An infinite octahedral (1T) layer of GeTe₂, with a cell of 7.4 bohr and model ions

The sheet has two axes of 7.4 bohr at 120°, and each cell holds Ge at (0, 0, 0) and Te at ±(1/3, 2/3, 2.8), given as two fractions of those axes and a height z in bohr. The atoms are clamped model ions, with Z = 4, r_c = 0.95 for Ge, and Z = 6, r_c = 1 for Te. They repel as point charges, and attract an electron by −Z[erf(2r/r_c + 2) + erf(2r/r_c − 2)]/2r. Electrons, N = 16 per cell, move in all of three-dimensional space with kinetic energy p²/2 and repulsion 1/r (atomic units). Bound the ground-state energy per cell, e, in the limit of large periodic supercells. Then do the same for a second geometry (sheet of corner-sharing squares), with N = 16. That sheet has two perpendicular axes of 9.6 bohr, and each cell holds Ge at (0, 0, 0) and Te at (1/2, 0, 0), (0, 1/2, 0), given as two fractions of those axes and a height z in bohr.

Bounds are rounded outwards (lower ones down, upper ones up). Gaps, percentages and bounds on energy differences come from the printed numbers.

From below. Replace the repulsion by erf(r/s)/r with s = 1.7, which is smaller and has a positive Fourier transform. Its energy then lies above its tangent at any reference charge (Onsager). Neutralize each ion by Gaussian clouds ∝ exp(−r²/w²), with the charges Ge 4 (w = 2.1); Te 6 (w = 2). The electrons become independent, and a cloud of charge q adds q erf(r/√(w² + s²))/r to its ion's potential, which makes it short-ranged:

r | 0.5 | 1 | 2 | 3 | 5
Ge | 0.93 | −0.64 | −0.59 | −0.16 | −0.0071
Te | 1.6 | −0.54 | −0.84 | −0.21 | −0.0085

The constants per cell are −N/(s√π) = −5.310 for the electrons' self-energy, −14.948 for the clouds', and 0.991 from the leftover repulsions Σqq′ erfc(d/√(w² + w′² + s²))/d between sites at distance d. They come from these pairs, at unrounded d:

pair | d | number per cell | energy
Ge–Te | 5.108 | 6 | 0.892
Te–Te | 7.044 | 3 | 0.039
Ge–Ge | 7.400 | 3 | 0.014
Te–Te | 7.400 | 6 | 0.044
Ge–Te | 8.992 | 6 | 0.002
others | – | – | 0.0002

Neumann walls can only lower the levels, so cut space at a centred slab of thickness 17. Outside it the potential exceeds −0.0023, so nothing there lies below the Fermi level, −0.144. Each screened ion's potential is negative from the walls on, so adding its mirror images lowers the potential inside and makes it periodic. Those bands are certified with 1834 cosine and plane waves, where a Schur complement for the others costs 0.0060, and on 100 k-points, where concavity in k costs 0.026. With both allowances they sum to at least −5.015, and the occupied ones, with all but the farthest waves' part of that complement, are:

band | near k = 0 | sampled range | electrons | energy
1 | −0.607 | −0.607 to −0.520 | 2 | −1.116
2 | −0.521 | −0.521 to −0.505 | 2 | −1.020
3 | −0.327 | −0.442 to −0.327 | 2 | −0.788
4 | −0.171 | −0.296 to −0.171 | 2 | −0.541
5 | −0.171 | −0.270 to −0.171 | 2 | −0.480
6 | −0.160 | −0.250 to −0.160 | 2 | −0.416
7 | −0.157 | −0.178 to −0.157 | 2 | −0.328
8 | −0.157 | −0.157 to −0.144 | 1.99996 | −0.299
9 | −0.129 | −0.143 to −0.090 | 0.00004 | −6×10⁻⁶
The energies total −4.988. Concavity, the farthest waves and rounding take off another 0.027.

From above. Take Bloch orbitals that vanish on the walls (1737 waves, periodic parts frozen around each of 25 k-points). Confining the electric field to the slab can only raise its energy (Thomson), which bounds the electrostatics by an Ewald sum over mirror images, whose cores only repel. The freezing damps exchange at separation r by no more than a factor 1 − (r/17)², and what lies beyond is negative and dropped.

trial state | kinetic | ions and Hartree ≤ | exchange ≤ | e ≤ | time
unpolarized | 6.336 | −22.268 | −4.142 | −20.07 | 46 s

The lower bound depends on the clouds as follows, each with its own s. The sums list the three constants in the order above, and gaps are relative to the trial state's exchange energy.

clouds | s | constants + bands | e ≥ | gap to −20.07, over 4.142 | time
points (w = 0) | 2.5 | −3.611 − 19.859 + 0.111 − 3.619 | −26.98 | 167% | 20 s
Ge 4 (w = 2.1); Te 6 (w = 2) | 1.7 | −5.310 − 14.948 + 0.991 − 5.015 | −24.29 | 102% | 21 s

At fixed clouds, s trades two losses, measured here in the best trial state: the dropped repulsion erfc(r/s)/r, mirror images included, and the energy of the density's fluctuations about its mean.

s | dropped repulsion | fluctuations | constants + bands | e ≥
0.77 | 0.358 | 7.89 | −11.723 − 16.800 + 0.478 − 1.173 | −29.22
1.2 | 0.892 | 4.03 | −7.523 − 16.039 + 0.647 − 2.282 | −25.20
1.7 | 1.84 | 2.23 | −5.310 − 14.948 + 0.991 − 5.015 | −24.29
2.1 | 2.85 | 1.52 | −4.299 − 14.013 + 1.421 − 7.789 | −24.68
2.5 | 4.06 | 1.10 | −3.611 − 13.086 + 2.021 − 10.948 | −25.63

The walls can also be moved in. The spreads are the electrons' uncertified rms z.

slab | potential outside ≥ | e ≥ (Neumann) | spread | e ≤ (Dirichlet) | spread
12 | −0.17 | −24.51 | some at the floor | −19.80 | 2.71
15 | −0.015 | −24.30 | 2.81 | −20.05 | 2.83
17 | −0.0023 | −24.29 | 2.79 | −20.07 | 2.85

So −24.29 ≤ e ≤ −20.07, a gap of 0.264 per electron. Per cell it is 102% of the trial exchange energy and 21% of the upper bound's size. Narrowing the slab to 12 costs 0.22 below and 0.27 above, and there the proved floor outside, which is not sharp, limits the Fermi level. At s = 1.7 the two losses make up 43.6% and 52.8% of the gap, and the band sum's allowances 0.8%, which leaves 2.8% for the rest.

The second sheet. With s = 1.7 and the clouds Ge 4 (w = 2.2); Te 6 (w = 2), the pair terms include 0.950 from 4 Ge–Te at 4.800 and 0.077 from 4 Te–Te at 6.788. In a slab of 11, the floor outside is −0.011 and the bands fill to −0.133:

band | parity | near k = 0 | sampled range | electrons | energy
1 | even in z | −0.593 | −0.593 to −0.529 | 2 | −1.142
2 | even in z | −0.492 | −0.531 to −0.492 | 2 | −1.034
3 | even in z | −0.360 | −0.504 to −0.360 | 2 | −0.842
4 | even in z | −0.327 | −0.327 to −0.227 | 2 | −0.575
5 | even in z | −0.295 | −0.295 to −0.185 | 2 | −0.443
6 | odd in z | −0.216 | −0.216 to −0.164 | 2 | −0.390
7 | even in z | −0.142 | −0.180 to −0.079 | 1.63 | −0.261
8 | odd in z | −0.135 | −0.168 to −0.135 | 2 | −0.309
9 | even in z | −0.131 | −0.135 to −0.060 | 0.37 | −0.050
The energies total −5.046. Concavity, the farthest waves and rounding take off another 0.035.

trial state | kinetic | ions and Hartree ≤ | exchange ≤ | e ≤ | time
unpolarized | 6.380 | −22.272 | −4.139 | −20.03 | 11 s

clouds | s | constants + bands | e ≥ | gap to −20.03, over 4.139 | time
points (w = 0) | 2.6 | −3.472 − 19.096 + 0.185 − 4.514 | −26.90 | 166% | 4 s
Ge 4 (w = 2.2); Te 6 (w = 2) | 1.7 | −5.310 − 14.856 + 1.028 − 5.081 | −24.22 | 101% | 4 s

s | dropped repulsion | fluctuations | constants + bands | e ≥
0.77 | 0.357 | 7.89 | −11.723 − 16.674 + 0.564 − 1.323 | −29.16
1.2 | 0.883 | 4.03 | −7.523 − 15.928 + 0.723 − 2.464 | −25.20
1.7 | 1.80 | 2.23 | −5.310 − 14.856 + 1.028 − 5.081 | −24.22
2.1 | 2.74 | 1.51 | −4.299 − 13.936 + 1.384 − 7.700 | −24.56
2.5 | 3.83 | 1.09 | −3.611 − 13.023 + 1.853 − 10.607 | −25.39

slab | potential outside ≥ | e ≥ (Neumann) | spread | e ≤ (Dirichlet) | spread
7 | −0.29 | −25.19 | some at the floor | −19.56 | 1.25
9 | −0.061 | −24.27 | 1.45 | −19.95 | 1.39
11 | −0.011 | −24.22 | 1.43 | −20.03 | 1.44

So −24.22 ≤ e ≤ −20.03, a gap of 0.262 per electron. Per formula unit, the second energy minus the first lies between −4.15 and 4.26, though the upper bounds alone differ by 0.04.